Intermediate Hamiltonians for a flat-bottomed well

In the continuum in three dimensions, H = −∇² + V(r) (ħ = 1, mass ½), with V(r) = −60e^(−r⁴). Bound the lowest level E with ℓ = 0 and with ℓ = 1, by splitting off a solvable Coulomb Hamiltonian H₀ and projecting the rest on N functions. Errors, in brackets, are relative to the binding energy.

Bounds are rounded outwards (lower ones down, upper ones up), and the Sturmians' κ and Z in the safe direction. Errors come from the printed numbers.

Write H = H₀ + W with W > 0. By Cauchy–Schwarz, W ≥ Σ|i⟩(B⁻¹)ᵢⱼ⟨j| for any N functions, where Bᵢⱼ = ⟨i|1/W|j⟩. Bazley takes H₀'s lowest eigenstates, so the levels are bounded below by those of an N×N matrix, but capped at the first level of H₀ that is left out. Ritz's upper bound uses ⟨i|W|j⟩ in place of B⁻¹. Integrals and eigenvalues are enclosed in interval arithmetic, and errors are measured from the middle of a validated node count's interval. The tables give that matrix's lowest eigenvalue, the cap, and the resulting bounds.

For ℓ = 0, −45.84906 < E < −45.84905, and the next level is between −19.82 and −19.81. The base potential −34/r leaves W = 34/r − 60e^(−r⁴). H₀'s levels begin −289, −72.25 and −289/9, and its first two reduced radial functions are r e^(−17r) and (1 − 17r/2)r e^(−17r/2). In the first, ⟨1/W⟩ ≈ 0.003343761, whose inverse 299.064 replaces ⟨W⟩ ≈ 518.016. For N = 2, with normalized functions, B ≈ [[0.00334376, −0.00220433], [−0.00220433, 0.0593390]] and B⁻¹ ≈ [[306.572, 11.3886], [11.3886, 17.2754]].
N | matrix's lowest | cap | lower | Ritz | lower, next level
1 | 10.06 | −72.25 | −72.3 (58%) | 230 (602%) | −72.3 (265%)
2 | −56.72 | −289/9 | −56.8 (24%) | −40.2 (12%) | −32.2 (63%)
3 | −50.64 | −289/16 | −50.7 (11%) | −44.1 (3.8%) | −24.9 (26%)
4 | −49.23 | −11.56 | −49.3 (7.5%) | −44.88 (2.1%) | −24.8 (25%)
6 | −48.33 | −289/49 | −48.4 (5.6%) | −45.23 (1.4%) | −24.8 (25%)
The cap sets the lower bound on E at N = 1.

The deeper base −94/r, tuned for N = 6, has the levels −2209, −552.25 and −2209/9. In its lowest state, ⟨1/W⟩ ≈ 0.000349068, whose inverse 2864.77 replaces ⟨W⟩ ≈ 4358.0003. For N = 2, with normalized functions, B ≈ [[0.0003490683, −0.0001362886], [−0.0001362886, 0.001502587]] and B⁻¹ ≈ [[2969.95, 269.382], [269.382, 689.953]].
N | matrix's lowest | cap | lower | Ritz | lower, next level
1 | 655.8 | −552.25 | −553 (1110%) | 2150 (4790%) | −553 (2690%)
2 | 37.41 | −2209/9 | −246 (437%) | 79 (272%) | −246 (1140%)
3 | −33.09 | −2209/16 | −138.1 (201%) | −25.6 (44%) | −139 (601%)
4 | −45.496 | −88.36 | −88.4 (93%) | −44.5 (2.9%) | −88.4 (346%)
6 | −45.960 | −2209/49 | −45.96 (0.24%) | −45.751 (0.21%) | −45.1 (128%)
The cap sets the lower bound on E at N = 1, 2, 3 and 4.

Bound Coulomb states are not complete, but the Sturmians Sₙ, which are r e^(−κr) times Laguerre polynomials orthonormal in the weight 1/r, are. With a base −Z/r, they make H₀ + κ² diagonal, with entries 2κ(n + 1) − Z for n = 0, 1, …. Projecting W on Sₙ/r then proves E ≥ −κ² if that diagonal plus B⁻¹ is positive, and no omitted entry is negative. Any Z ≥ 34 keeps W positive, and Z is taken about as large as the omitted entries allow. The Ritz column uses its own κ, at which −κ² is its result. For N = 1, κ = 8.5 and Z = 34 give the entries −17 and 0, and B⁻¹ ≈ 25.4069 lifts the first to 8.4. For N = 2, κ = 6.8 and Z = 40.7 give the entries −27.1, −13.5 and 0.1. Then B ≈ [[0.03298405, −0.009325366], [−0.009325366, 0.05185677]], and the sum [[4.84166, 5.74405], [5.74405, 6.81683]] has determinant 0.011.
N | κ | Z | lower | Sturmian Ritz | time
1 | 8.5 | 34 | −72.3 (58%) | −29.2 (36%) | 0.2 s
2 | 6.8 | 40.7 | −46.24 (0.85%) | −42.7 (6.9%) | 0.4 s
3 | 6.7795 | 54 | −45.97 (0.26%) | −45.61 (0.52%) | 0.7 s
4 | 6.7725 | 67 | −45.867 (0.039%) | −45.61 (0.52%) | 0.9 s
6 | 6.77131 | 94 | −45.8507 (0.0036%) | −45.828 (0.046%) | 1.6 s
From below, four Sturmians beat the best result with six bound states.

For ℓ = 1, −34.04079 < E < −34.04078, and the next level is between −7.694 and −7.693. With the base −34/r, H₀'s levels begin −72.25, −289/9 and −289/16, and its first two reduced radial functions are r²e^(−17r/2) and (1 − 17r/6)r²e^(−17r/3). In the first, ⟨1/W⟩ ≈ 0.0368282, whose inverse 27.1531 replaces ⟨W⟩ ≈ 85.6326. For N = 2, with normalized functions, B ≈ [[0.03682824, −0.06095191], [−0.06095191, 0.2582434]] and B⁻¹ ≈ [[44.5592, 10.5171], [10.5171, 6.35461]].
N | matrix's lowest | cap | lower | Ritz | lower, next level
1 | −45.10 | −289/9 | −45.1 (32%) | 13.4 (139%) | −32.2 (319%)
2 | −37.29 | −289/16 | −37.3 (9.6%) | −32.3 (5.1%) | −18.1 (135%)
3 | −35.61 | −11.56 | −35.7 (4.9%) | −33.51 (1.6%) | −16.27 (111%)
4 | −35.07 | −289/36 | −35.1 (3.1%) | −33.76 (0.82%) | −16.07 (109%)
6 | −34.732 | −289/64 | −34.74 (2.1%) | −33.88 (0.47%) | −15.68 (104%)

The deeper base −91/r, tuned for N = 6, has the levels −8281/16, −8281/36 and −8281/64. In its lowest state, ⟨1/W⟩ ≈ 0.0013244764, whose inverse 755.015 replaces ⟨W⟩ ≈ 975.148. For N = 2, with normalized functions, B ≈ [[0.001324476, −0.0005355084], [−0.0005355084, 0.003813628]] and B⁻¹ ≈ [[800.461, 112.400], [112.400, 278.001]].
N | matrix's lowest | cap | lower | Ritz | lower, next level
1 | 237.5 | −8281/36 | −231 (579%) | 458 (1450%) | −231 (2900%)
2 | 2.86 | −8281/64 | −129.4 (280%) | 22.2 (165%) | −130 (1590%)
3 | −31.76 | −82.81 | −82.9 (144%) | −28.9 (15%) | −82.9 (978%)
4 | −33.9934 | −8281/144 | −57.6 (69%) | −33.80 (0.71%) | −57.6 (649%)
6 | −34.04378 | −8281/256 | −34.0438 (0.0089%) | −34.023 (0.052%) | −32.4 (321%)
The cap sets the lower bound on E at N = 1, 2, 3 and 4.

With Sturmians, the entries are 2κ(n + 2) − Z. For N = 1, κ = 5.99 and Z = 35.8 give the entries −11.84 and 0.14, and B⁻¹ ≈ 11.9058 lifts the first to 0.066. For N = 2, κ = 5.878 and Z = 46 give the entries −22.488, −10.732 and 1.024. Then B ≈ [[0.04076528, −0.01270046], [−0.01270046, 0.04956076]], and the sum [[4.17109, 6.83167], [6.83167, 11.1959]] has determinant 0.027.
N | κ | Z | lower | Sturmian Ritz | time
1 | 5.99 | 35.8 | −35.9 (5.5%) | −26.7 (22%) | 0.2 s
2 | 5.878 | 46 | −34.56 (1.5%) | −33.21 (2.4%) | 0.4 s
3 | 5.8416 | 58 | −34.125 (0.25%) | −33.28 (2.2%) | 0.7 s
4 | 5.837 | 70 | −34.071 (0.089%) | −33.90 (0.41%) | 1 s
6 | 5.8347 | 93 | −34.0438 (0.0089%) | −34.004 (0.11%) | 1.6 s
From below, these Sturmians don't beat the best result with six bound states.